Three proposed lower bounds for three attracting masses, 1, 1 and 1

In the 3D continuum (ħ = 1), three particles with masses 1, 1 and 1 have
H = p₁²/2 + p₂²/2 + p₃²/2 − 1/r₁₂ − 1/r₁₃ − 2/r₂₃.
E is the bottom of the spectrum at zero total momentum, with no exchange symmetry imposed.
Test these claims.
(a) The local energy of exp(−r₁₂/4 − r₁₃/4 − r₂₃/2) is at least its value for a large triangle, where the 1/r terms vanish and no cosine exceeds 1: E ≥ (−1/4 − 1/4 − 1 − 1/4 − 1/2 − 1/2)/4.
(b) With reduced masses 1/2, 1/2 and 1/2, no pair can lie below its own ground state, so E ≥ −1/4 − 1/4 − 1.
(c) Pair 23 has at least −1, and particle 1, with reduced mass 2/3, is bound best when the pair is one point, so E ≥ −1 − (2/3)·2²/2.

Final and intermediate bounds are rounded outwards (lower ones down, upper ones up), with their coefficients rounded in the safe direction. Gaps come from the printed bounds.

1. A trial state. Any state's mean energy bounds E from above. Put r₁₂ = x + y, r₁₃ = x + z, r₂₃ = y + z, with volume r₁₂r₁₃r₂₃ dx dy dz. For the weight exp(−αx − βy − γz), let Π = αβγ. In units of 1/Π³, the overlap (the integral of 1) is 2(α + β + γ)(αβ + αγ + βγ) − 4Π, and the integral of 1/r₁₂ is 2α²β² + (α + β + γ)Π. By parts, ψ = e^(−F) has ⟨p²⟩ = ⟨∇²F⟩/2. Take ψ = exp(−3r₁₂/2 − 3r₁₃/2 − 5r₂₃/2).
ψ² has (α, β, γ) = (6, 8, 8), Π = 384 and overlap 2·22·160 − 4·384 = 5504. 1/r₁₂ gives 2·48² + 8448 = 13056, 1/r₁₃ gives 2·48² + 8448 = 13056 and 1/r₂₃ gives 2·64² + 8448 = 16640.
Then p₁² gives (3/2)·13056 + (3/2)·13056 = 39168, p₂² gives (3/2)·13056 + (5/2)·16640 = 61184 and p₃² gives (3/2)·13056 + (5/2)·16640 = 61184. The kinetic energy is (1/2)·39168 + (1/2)·61184 + (1/2)·61184 = 80768 and the net attraction is 13056 + 13056 + 2·16640 = 59392.
Multiplying the exponents by λ gives ⟨H⟩ ≤ 14.675λ² − 10.790λ. At λ ≈ 0.3676, E ≤ −10.790²/(4·14.675) ≤ −1.983.

2. A bound that holds. Each of these momenta is conjugate to its pair's separation, and is squared using p₁ + p₂ + p₃ = 0:
k₁₂ = 2p₁/3 − p₂/3, k₁₂² = 2p₁²/3 + p₂²/3 − 2p₃²/9
k₁₃ = 2p₁/3 − p₃/3, k₁₃² = 2p₁²/3 − 2p₂²/9 + p₃²/3
k₂₃ = p₂/2 − p₃/2, k₂₃² = −p₁²/4 + p₂²/2 + p₃²/2
The kinetic energy is at least 0.54k₁₂² + 0.54k₁₃² + 0.88k₂₃², term by term:
p₁²: (2/3)·0.54 + (2/3)·0.54 − (1/4)·0.88 = 1/2
p₂²: (1/3)·0.54 − (2/9)·0.54 + (1/2)·0.88 = 1/2
p₃²: −(2/9)·0.54 + (1/3)·0.54 + (1/2)·0.88 = 1/2
As ak² − g/r ≥ −g²/(4a), E ≥ −(2/0.54 + 4/0.88)/4 = −1225/594 ≥ −2.063.

3. The claims.
(a) comes to −0.688 (rounded down), and is false: the trial state lies at least 1.295 below it. Those exponents are half the cusp values, so −1/(2r₁₂) − 1/(2r₁₃) − 1/r₂₃ is left over and the local energy has no lower bound.
(b) comes to −1.5, and is false: the trial state lies at least 0.483 below it. At zero total momentum the pairs' kinetic energies add up to the total only with the weights (mᵢ + mⱼ)/3, which are 2/3, 2/3 and 2/3.
(c) comes to −2.334 (rounded down), and is sound. In Jacobi coordinates the kinetic energy has no cross term, and at fixed r₂₃ the outer part can be shared as 1 : 1 between two atoms.

Result: −2.063 ≤ E ≤ −1.983. Relative to the trial state's total binding, 1.983, the gaps are 4.0% (shared kinetic energy) and 17.7% (claim (c)).